Sharing out the kinetic energy in H₇⁶⁺ as a piece of the triangular lattice

Nuclei 1–7, each of charge 1, are fixed in the xy plane at (0,3), (1,2), (3,0), (3,2), (4,1), (4,3) and (6,3), with x in units of 0.6 and y in units of 0.6√3. An electron in ℝ³, at distances r₁, …, r₇ from them, has H = −½Δ − 1/r₁ − … − 1/r₇ in atomic units. How well do fragments of fewer than 7 nuclei bound its ground energy E from below?

Bounds are rounded outwards (lower ones down, upper ones up). Gaps, and the percentages of them closed, come from the printed bounds.

The point group C₃h makes the sites within {1,3,7} and {2,5,6} equivalent. The distances are
site | to 1 | to 2 | to 3 | to 4 | to 5 | to 6 | to 7
1 | 0 | 1.2 | 3.6 | 2.08 | 3.17 | 2.4 | 3.6
2 | 1.2 | 0 | 2.4 | 1.2 | 2.08 | 2.08 | 3.17
4 | 2.08 | 1.2 | 2.08 | 0 | 1.2 | 1.2 | 2.08

If H is an average of Hamiltonians with charges on fewer sites, E is at least the average of their ground energies, since H's ground state is a trial state for each of these fragments. If each fragment's weight is shared among its images under C₃h, it's enough to match the total charges 3 on {1,3,7}, 3 on {2,5,6} and 1 on {4}. Single atoms do best with charge 7 each and the weights 3/7, 3/7 and 1/7, which gives E ≥ −24.5. For more sites, a search with linear programs picks weights, and charges in steps of 0.5. Beyond pairs it skips some sets of sites, favouring the most spread out. Pairs are certified in spheroidal coordinates, larger fragments by Birman–Schwinger.

With nearest-neighbour pairs:
−½Δ − 4/r₁ − 3/r₂ (sites 1.2 apart) ≥ −10.58, weight 3/4
−½Δ − 3/r₂ − 4/r₄ (sites 1.2 apart) ≥ −10.58, weight 1/4
The charges add up: (3/4)(4) = 3 on {1,3,7}; (3/4)(3) + (1/4)(3) = 3 on {2,5,6}; (1/4)(4) = 1 on {4}. So E ≥ −(3/4)(10.58) − (1/4)(10.58) ≥ −10.58.

With all pairs:
−½Δ − 3.5/r₁ − 3.5/r₄ (sites 2.08 apart) ≥ −7.87, weight 2/7
−½Δ − 3.5/r₁ − 3.5/r₅ (sites 3.17 apart) ≥ −7.24, weight 4/7
−½Δ − 3.5/r₂ − 3.5/r₅ (sites 2.08 apart) ≥ −7.87, weight 1/7
The charges add up: (2/7)(3.5) + (4/7)(3.5) = 3 on {1,3,7}; (4/7)(3.5) + (1/7)(7) = 3 on {2,5,6}; (2/7)(3.5) = 1 on {4}. So E ≥ −(2/7)(7.87) − (4/7)(7.24) − (1/7)(7.87) ≥ −7.51.

With triples:
−½Δ − 2/r₁ − 2/r₃ − 2/r₄ (sites 3.6, 2.08, 2.08 apart) ≥ −4.02, weight 1/6
−½Δ − 2.5/r₁ − 2.5/r₃ − 2.5/r₄ ≥ −5.60, weight 4/15
−½Δ − 2/r₁ − 2/r₃ − 2/r₇ (sites 3.6, 3.6, 3.6 apart) ≥ −3.18, weight 1/6
−½Δ − 2.5/r₂ − 2.5/r₅ − 2.5/r₆ (sites 2.08, 2.08, 2.08 apart) ≥ −5.85, weight 2/5
The charges add up: (1/6)(4) + (4/15)(5) + (1/6)(6) = 3 on {1,3,7}; (2/5)(7.5) = 3 on {2,5,6}; (1/6)(2) + (4/15)(2.5) = 1 on {4}. So E ≥ −(1/6)(4.02) − (4/15)(5.60) − (1/6)(3.18) − (2/5)(5.85) ≥ −5.04.

With quadruples:
−½Δ − 1.5/r₁ − 1.5/r₂ − 2/r₅ − 2/r₆ (sites 1.2, 3.17, 2.4, 2.08, 2.08, 2.08 apart) ≥ −4.64, weight 16/41
−½Δ − 1.5/r₁ − 2/r₃ − 1.5/r₄ − 1.5/r₆ (sites 3.6, 2.08, 2.4, 2.08, 3.17, 1.2 apart) ≥ −4.15, weight 18/41
−½Δ − 2/r₁ − 2.5/r₃ − 2/r₄ − 2/r₆ ≥ −6.03, weight 4/41
−½Δ − 2/r₁ − 2/r₃ − 2/r₄ − 2/r₇ (sites 3.6, 2.08, 3.6, 2.08, 3.6, 2.08 apart) ≥ −4.93, weight 3/41
The charges add up: (16/41)(1.5) + (18/41)(3.5) + (4/41)(4.5) + (3/41)(6) = 3 on {1,3,7}; (16/41)(5.5) + (18/41)(1.5) + (4/41)(2) = 3 on {2,5,6}; (18/41)(1.5) + (4/41)(2) + (3/41)(2) = 1 on {4}. So E ≥ −(16/41)(4.64) − (18/41)(4.15) − (4/41)(6.03) − (3/41)(4.93) ≥ −4.59.

All 7 nuclei together, with 13 Sturmian shells each, give −4.2786 ≤ E ≤ −4.2740 in 1.7 s. Gaps are measured from −4.2740.
fragments | site sets tried | lower | gap/(−E) | previous gap closed | added time
atoms | 3 | −24.5 | 473% | – | –
nearest-neighbour pairs | 2 | −10.58 | 148% | 69% | 0.3 s
all pairs | 7 | −7.51 | 76% | 49% | 0.4 s
triples | 9 | −5.04 | 18% | 76% | 10 s
quadruples | 7 | −4.59 | 7.4% | 59% | 20 s

By weight, the chosen pairs are 2.70 apart, against 2.25 over all 21 pairs. Searching again without one pair and its equivalents takes −7.51 to −7.88 for {1,4}, −7.66 for {2,5} and −7.65 for {1,5}. The pair bound lets each fragment choose its own state, with these uncertified moments:
state | ⟨−½Δ⟩ | ⟨1/r⟩ at 1,3,7 | ⟨1/r⟩ at 2,5,6 | ⟨1/r⟩ at 4
{1,4}, charges 3.5, 3.5 | 5.87 | 1.96 | – | 1.96
{1,5}, charges 3.5, 3.5 | 6.11 | 1.91 | 1.91 | –
{2,5}, charges 3.5, 3.5 | 5.87 | – | 1.96 | –
all 7 | 1.0 | 0.501 | 0.832 | 1.31
On average they pay 6.01 of kinetic energy for 13.5 of attraction, where the real state pays 1.0 for 5.3.

The nuclei repel by at least 10.91, so the −10.58 from nearest-neighbour pairs, unlike the atoms' bound, puts this geometry above −0.5, the energy of hydrogen and 6 distant bare nuclei.